Vibrational levels v = 0 to 5 of ⁹Be¹¹⁵In

The ²Π state of ⁹Be¹¹⁵In, not rotating and with electron spin ignored, is modelled in cm⁻¹ on the whole line by

H = −6.536 d²/dx² + V, V = 3143y² + 370y³ − 390y⁴ − 310y⁵, y = 1 − e⁻ˣ < 1.

Here x = 1.8(r − 2.605) for a bond length r in Å, and the reduced mass 8.3567 u gives the kinetic coefficient K = 6.536. V was fitted to CCSD(T)/def2-TZVPP energies from 2.24 to 3.30 Å (rms error 2 cm⁻¹ about its unrounded minimum) and made to keep a single well outside that range; the rounded numbers define H.

Enclose the eigenvalues E₀ < … < E₅. Could a single Morse curve have these 6 levels? All claims are about this model, not about experiment.

Bounds, including derived ones and any figure marked "at least", are rounded outwards (lower ones down, upper ones up). Unless stated otherwise, widths and differences come from the printed numbers.

A lower bound on E₅ from a trial function needs one on E₆ first. The Morse curve M = 2740(y + 0.014)² − 6 lies under V, since V − M ≈ 5.463 − 76.72y + 403y² + 370y³ − 390y⁴ − 310y⁵ is never negative for y ≤ 1 (Sturm's theorem). Its levels, 271.3934(v + ½) − 6.536(v + ½)² − 6, are lower bounds by the min–max principle: E₀ ≥ 128.0, E₁ ≥ 386.3, E₂ ≥ 631.6, E₃ ≥ 863.8, E₄ ≥ 1082.9, E₅ ≥ 1288.9 and E₆ ≥ 1481.9.

As trial functions take φ_v = exp(−(21.16 − v)x − 21.4e⁻ˣ) L_v^(42.32 − 2v)(42.8e⁻ˣ), with L a Laguerre polynomial. They are the eigenfunctions of a Morse curve close to 2993.2(y + 0.0121)², and their mean energies ε and variances σ² are rational. Kato's inequalities, ε − σ²/(β − ε) ≤ E_v ≤ ε + σ²/(ε − α) for E_(v−1) ≤ α < ε < β ≤ E_(v+1), pass each level's best bound so far to its neighbour. Going down, the first step is 1365.836 − 254.0/(1481.9 − 1365.836) for E₅. Going up from E₀ ≤ 141.46, the first step is 414.296 + 116.4/272.836 for E₁.

v | ε | σ² | lower | upper
0 | 141.455 | 73.13 | 141.18 | 141.46
1 | 414.296 | 116.4 | 413.84 | 414.73
2 | 673.487 | 110.8 | 673.03 | 673.92
3 | 918.666 | 127.4 | 918.11 | 919.19
4 | 1149.531 | 177.1 | 1148.70 | 1150.30
5 | 1365.836 | 254.0 | 1363.64 | 1367.02

Lehmann's method uses all functions at once: if (H − λ)(H − 1481.9) is negative on a j-dimensional space, at least j levels lie between λ and 1481.9, and as at most 6 lie below that, E_(6−j) > λ. Take exp(−(16.16 + k)x − 21.4e⁻ˣ) for k = 0, …, N − 1, which span φ₀ to φ₅ at N = 6. With Ritz values from above, the widths, in parts per million of the fundamental (273.1 cm⁻¹), are as follows. The first row is the table above, and the others are taken before rounding. Only the first row's time includes optimizing the exponents.

functions | E₀ | E₁ | E₂ | E₃ | E₄ | E₅ | time
one each | 1000 | 3300 | 3300 | 4000 | 5900 | 12000 | 500 ms
N = 6 | 3.7 | 53 | 220 | 580 | 1600 | 7000 | 8 ms
N = 10 | <0.001 | <0.001 | 0.021 | 0.10 | 0.76 | 480 | 10 ms
N = 14 | <0.001 | <0.001 | <0.001 | <0.001 | 0.0024 | 3.5 | 10 ms
N = 18 | <0.001 | <0.001 | <0.001 | <0.001 | <0.001 | 0.14 | 20 ms

Combining the same 6 functions divides the width by 270 for E₀, and by 1.7 for E₅. For v = 1 and 2, ε is provably below E_v (by up to 0.027), so the mean alone would have been a false upper bound. The best of these enclosures for ⁹Be¹¹⁵In, rounded outwards, are:

v | E_v | E_v − 2E_(v−1) + E_(v−2)
0 | [141.24346, 141.24347] | –
1 | [414.31044, 414.31045] | –
2 | [673.51433, 673.51434] | [−13.86311, −13.86307]
3 | [918.62245, 918.62246] | [−14.09579, −14.09575]
4 | [1149.39753, 1149.39754] | [−14.33306, −14.33302]
5 | [1365.60582, 1365.60587] | [−14.56681, −14.56673]

A Morse spectrum has equal second differences, so these levels are not one. Extrapolating it from the lowest three gives 10E₂ − 15E₁ + 6E₀ for v = 5. That lies in [1367.94731, 1367.94762], and is too high by at least 2.3 cm⁻¹.

Gaps and ratios use the printed bounds unless stated. Intermediate decimals and uncertified values are each rounded from full precision.